Beyond T2 with three-electron density matrices: cyanogen bromide (BrCN) with C–Br at 3.6 Å, (8e, 8o)

The model geometry is linear, with these bond lengths in Å: C–Br 1.78; C–N 1.16. From there C–Br is set to 3.6 Å, the pieces moving rigidly. H is the Coulomb Hamiltonian of 8 electrons in the 8 natural orbitals of a ¹A₁ CASSCF/cc-pVDZ solution, with 20 inner orbitals (11 a₁, 1 a₂, 4 b₁, 4 b₂) kept full. This finite model is defined by its integrals in double precision, and its lower bounds say nothing about the continuum.

Orbitals (C2v labels; main atomic weights):
1 (a₁): σ(C–N); N 2p 64%, C 2s 31%
2 (b₁), 3 (b₂): π(C–N); N 2p 54%, C 2p 46%
4 (a₁): σ(C–Br); Br 4p 49%, C 2p 27%
5 (a₁): σ*(C–Br); Br 4p 52%, C 2p 24%
6 (b₁), 7 (b₂): π*(C–N); C 2p 53%, N 2p 46%
8 (a₁): σ*(C–N); C 2p 25%, N 2p 23%, C 2s 19%, non-valence 16%

The determinant Φ with occupations |22220000⟩ lies at −2664.4094 hartree. E is H's lowest singlet eigenvalue, in millihartree (mEh) from there, and −E will be called the correlation energy. How much of the gap that the two-electron conditions leave do the four three-electron conditions close, and which of them matter?

Energy bounds are rounded outwards (lower ones down, upper ones up). The gaps and percentages that follow come from the printed numbers, except the last sentence's shares, which are rounded to add up to 100%.

⟨H⟩ is linear in the one- and two-electron density matrices (the moments), so its minimum under conditions that every state obeys is a lower bound, here certified in interval arithmetic. The minimizing moments are called the optimum. With annihilators a, occupations n = a†a and their total N, ⟨B†B⟩ ≥ 0 for any linear combination B of monomials aa (D), a†a† (Q) or a†a (G). For aaa (T1) or a†aa (T2), the three-electron terms cancel in ⟨B†B + BB†⟩ ≥ 0. The moments are spin-invariant, and obey the sum rules ⟨X(N − 8)⟩ = ⟨XS_z⟩ = 0 for X = 1 or a†a.

Full CI (492 ¹A₁ functions) gives a state Ψ with the leading weights |22220000⟩ 0.557, |22202000⟩ 0.349, |21120110⟩ 0.011, |20220200⟩ 0.0095, |22020020⟩ 0.0095, |21102110⟩ 0.0070. With such a weight, Φ may lie well above the Hartree–Fock determinant, which would make relative gaps look smaller. Ψ proves E ≤ −291.700 and is numerically exact, so a lower bound's gap to that is its own slack. With two-electron moments alone:
conditions | E ≥ | gap | gap over −E | seconds
DQG | −319.0 | 27.3 | 9.4% | 0.2
DQG+T1 | −302.96 | 11.26 | 3.9% | 0.3
DQG+T1+T2 | −293.421 | 1.721 | 0.59% | 2.0

T1 and T2 each ask only that a sum of two squares be positive. With three-electron moments as further unknowns, each square can be held positive alone: ⟨B†B⟩ ≥ 0 for B of type aaa (D3) and a†a†a† (Q3), which add up to T1, and a†aa (E3) and a†a†a (F3), which add up to T2. The sum rules, now also with X = a†a†aa, tie the 56 electron triples to the 28 pairs. The unknowns grow from 352 to 4,488, and the new conditions are matrices of these sizes, by spatial symmetry.
operators | a₁ | a₂ | b₁ | b₂
D3, Q3, spin 1/2 | 52 | 32 | 42 | 42
D3, Q3, spin 3/2 | 12 | 16 | 14 | 14
E3, F3, spin 1/2 | 160 | 96 | 128 | 128
E3, F3, spin 3/2 | 64 | 48 | 56 | 56

Each line below adds some of them to DQG+T1+T2. An eigenvalue is the least value of a condition's mean square over B with coefficients of norm 1, and the last column has those below −10⁻⁵ of the conditions left out, at the optimum found. That optimum is uncertified. Its three-electron moments do not enter ⟨H⟩ and need not be unique, so one violated inequality can sometimes be mended at no cost, even where the whole condition cannot.
added | E ≥ | gap over −E | share of the DQG+T1+T2 gap closed | seconds | eigenvalues
D3 and Q3 | −293.419 | 0.59% | 0.1% | 54 | E3 −0.0092, F3 −0.0094
E3 | −292.353 | 0.22% | 62% | 55 | D3 −0.00004, Q3 −0.0012, F3 −0.0027
F3 | −292.322 | 0.21% | 64% | 57 | D3 −0.00038, Q3 −0.00009, E3 −0.0014
E3 and F3 | −291.914 | 0.073% | 88% | 71 | D3 −0.00005, Q3 −0.00003
all four | −291.911 | 0.072% | 88% | 73 | –

With D3 and Q3, the optimum violates F3, for example on orbitals 1 [σ(C–N)], 2 [π(C–N)], 4 [σ(C–Br)], 6 [π*(C–N)] and 8 [σ*(C–N)]. Take B₁ = a†₄↑a†₆↓a₄↓, B₂ = a†₁↑a†₄↑a₆↑ and B₃ = a†₂↓a†₄↑a₈↓.
rounded mean of | Ψ | optimum
B₁†B₁ = (1−n₄↑)n₄↓(1−n₆↓) = n₄↓ − n₄↑n₄↓ − n₄↓n₆↓ + n₄↑n₄↓n₆↓ | 0.00964 | 0.01081
B₂†B₂ = (1−n₁↑)(1−n₄↑)n₆↑ | 0.00104 | 0.00119
B₃†B₃ = (1−n₂↓)(1−n₄↑)n₈↓ | 0.00063 | 0.00034
B₁†B₂ = −(1−n₄↑)a†₁↑a†₄↓a₆↓a₆↑ | −0.00019 | 0.00229
B₁†B₃ = (1−n₄↑)a†₂↓a†₄↓a₈↓a₆↓ | −0.00023 | 0.00158
B₂†B₃ = −(1−n₄↑)a†₂↓a†₆↑a₈↓a₁↑ | −0.00023 | −0.00039
For B = B₁ − 2B₂ − 3B₃, the last column gives ⟨B†B⟩ = 0.01081 + 4×0.00119 + 9×0.00034 − 4×0.00229 − 6×0.00158 − 12×0.00039 = −0.00469, against 0.01885 in Ψ. T2 lets this pass, because the optimum's ⟨BB†⟩ is about 7.7, which makes up for it. Imposing this 3×3 block alone gains next to nothing.

The optima can be compared with Ψ. In this selection, n with no arrow counts both spins, and S is an orbital's spin.
rounded mean of | Ψ | all four | DQG+T1+T2 | DQG
n₁ | 1.970 | 1.970 | 1.969 | 1.961
n₂, n₃ | 1.926 | 1.925 | 1.923 | 1.857
n₄ | 1.229 | 1.229 | 1.229 | 1.280
n₅ | 0.781 | 0.781 | 0.782 | 0.850
n₆, n₇ | 0.076 | 0.076 | 0.079 | 0.087
n₈ | 0.016 | 0.016 | 0.017 | 0.022
a†₅↑a†₅↓a₄↓a₄↑ | −0.471 | −0.471 | −0.470 | −0.416
a†₆↑a†₆↓a₂↓a₂↑ | −0.128 | −0.128 | −0.130 | −0.137
a†₈↑a†₈↓a₁↓a₁↑ | −0.037 | −0.037 | −0.037 | −0.058
S₂·S₆ | −0.015 | −0.015 | −0.014 | −0.012
S₂·S₃ | −0.008 | −0.008 | −0.008 | −0.015

So −291.911 ≤ E ≤ −291.700. The three-electron conditions divide the gap by about 1.721/0.211 = 8.2, for 37 times the run time. What is left is the sum of the certificate's squares in Ψ. In the one found, before rounding, F3 holds 59%, E3 holds 38% and the others 3%.